Three spinless fermions on a ring with a barrier

Three spinless fermions (ħ = m = 1) move in the continuum on a ring of circumference 12, with −6 ≤ x ≤ 6, in the potential v(x) = 0.2χ[−0.5, 0.5], where χ is 1 on its interval and 0 elsewhere. They have the Gaussian repulsion w(r) = 4 exp(−4r²) along the chord r = (12/π)|sin(πΔx/12)|. E is the lowest level without flux. What does a flux Φ of half a quantum do?

Bounds, including those on one-particle levels, are rounded outwards (lower ones down, upper ones up). Gaps come from the printed numbers.

The lowest one-particle levels are:
Φ | orbital | free wavenumber | energy to first order in v | certified at least
0 | 1 | 0 | 0 + 0.0167 | 0.0122
0 | 2, 3 | ±(1/6)π | 0.1371 + 0.0167 ± 0.0159 | 0.1378, 0.1687
0 | 4, 5 | ±(1/3)π | 0.5483 + 0.0167 ± 0.0138 | 0.5511, 0.5798
0 | 6, 7 | ±(1/2)π | 1.2337 + 0.0167 ± 0.0106 | 1.2395, 1.2622
½ | 1, 2 | ±(1/12)π | 0.0343 + 0.0167 ± 0.0165 | 0.0344, 0.0619
½ | 3, 4 | ±(1/4)π | 0.3084 + 0.0167 ± 0.0150 | 0.3100, 0.3406
Dropping w gives E ≥ 0.0122 + 0.1378 + 0.1687 = 0.3187.

A preliminary trial state gives E ≤ 0.35. Bazley's inequality w ≥ P[P(w + c)⁻¹P]⁻¹P − c holds for any projection P and shift c > 0. If P keeps the orbital products with energy under the cutoff 0.35 + 3c, all others stay at or above 0.35, and a finite matrix gives the bound. Projected singly, the pairs in the orbitals (1,2,3), even or odd under exchange, would trade means for harmonic means:
pair | number | ⟨w⟩ | 1/⟨1/(w + 0.1)⟩ − 0.1
(1,2) odd | 1 | 0.3058 − 0.3010 ≈ 0.0048 | 0.0007
(1,3) odd | 1 | 0.278 − 0.272 ≈ 0.006 | 0.001
(2,3) odd | 1 | 0.172 − 0.152 ≈ 0.020 | 0.003
First order is about 0.3187 + 0.0048 + 0.006 + 0.020 ≈ 0.350. The cutoff 0.65 keeps one state and gives 0.323. The best trial state's main configurations in the first eight orbitals have these uncertified weights.
orbitals | energy | in that matrix's lowest state | in the best trial state
(1,2,3) | 0.0122 + 0.1378 + 0.1687 = 0.3187 | 1.0000 | 0.9975
(1,4,5) | 0.0122 + 0.5511 + 0.5798 = 1.1431 | left out | 0.0013
(1,6,7) | 0.0122 + 1.2395 + 1.2622 = 2.5139 | left out | 0.0003
all others | – | under 0.0005 | 0.0009

Rayleigh–Ritz gives upper bounds, and gaps are relative to w's effect, 0.0244.
c | cutoff | states | lower | upper | gap | time
0.1 | 0.65 | 1 | 0.323 | 0.350 | 111% | 40 ms
0.3 | 1.25 | 8 | 0.327 | 0.348 | 86% | 40 ms
0.7 | 2.45 | 34 | 0.332 | 0.347 | 61% | 40 ms
1.5 | 4.85 | 109 | 0.3373 | 0.3448 | 31% | 50 ms
3 | 9.35 | 316 | 0.3405 | 0.3439 | 14% | 0.11 s
7 | 21.35 | 1200 | 0.34265 | 0.34308 | 1.8% | 1.1 s
At the fixed cutoff 9.35, c = 0.15 gives 0.3305, c = 1.5 gives 0.3387, c = 3 gives 0.3405 and c = 3.3 gives only the omitted states' 9.35 − 3 × 3.3 = −0.55. Altogether 0.34265 ≤ E ≤ 0.34308.

The same method encloses the other state.
state | bound without w | main orbitals and weight | lower | upper | minus E
lowest level at Φ = ½ | 0.4063 | (1,2,3), over 99% | 0.42942 | 0.42983 | [0.08634, 0.08718]
The flux raises the ground state by between 0.08634 and 0.08718.

Other repulsions give:
w | ground state at Φ = 0 | at Φ = ½ | shift
0.4 exp(−4r²) | [0.32169, 0.32177] | [0.40931, 0.40934] | [0.08754, 0.08765]
exp(−4r²) | [0.32563, 0.32601] | [0.41324, 0.41337] | [0.08723, 0.08774]
2 exp(−4r²) | [0.3313, 0.3326] | [0.41911, 0.41952] | [0.08651, 0.08822]
6 exp(−4r²) | [0.3479, 0.3534] | [0.4369, 0.4387] | [0.0835, 0.0908]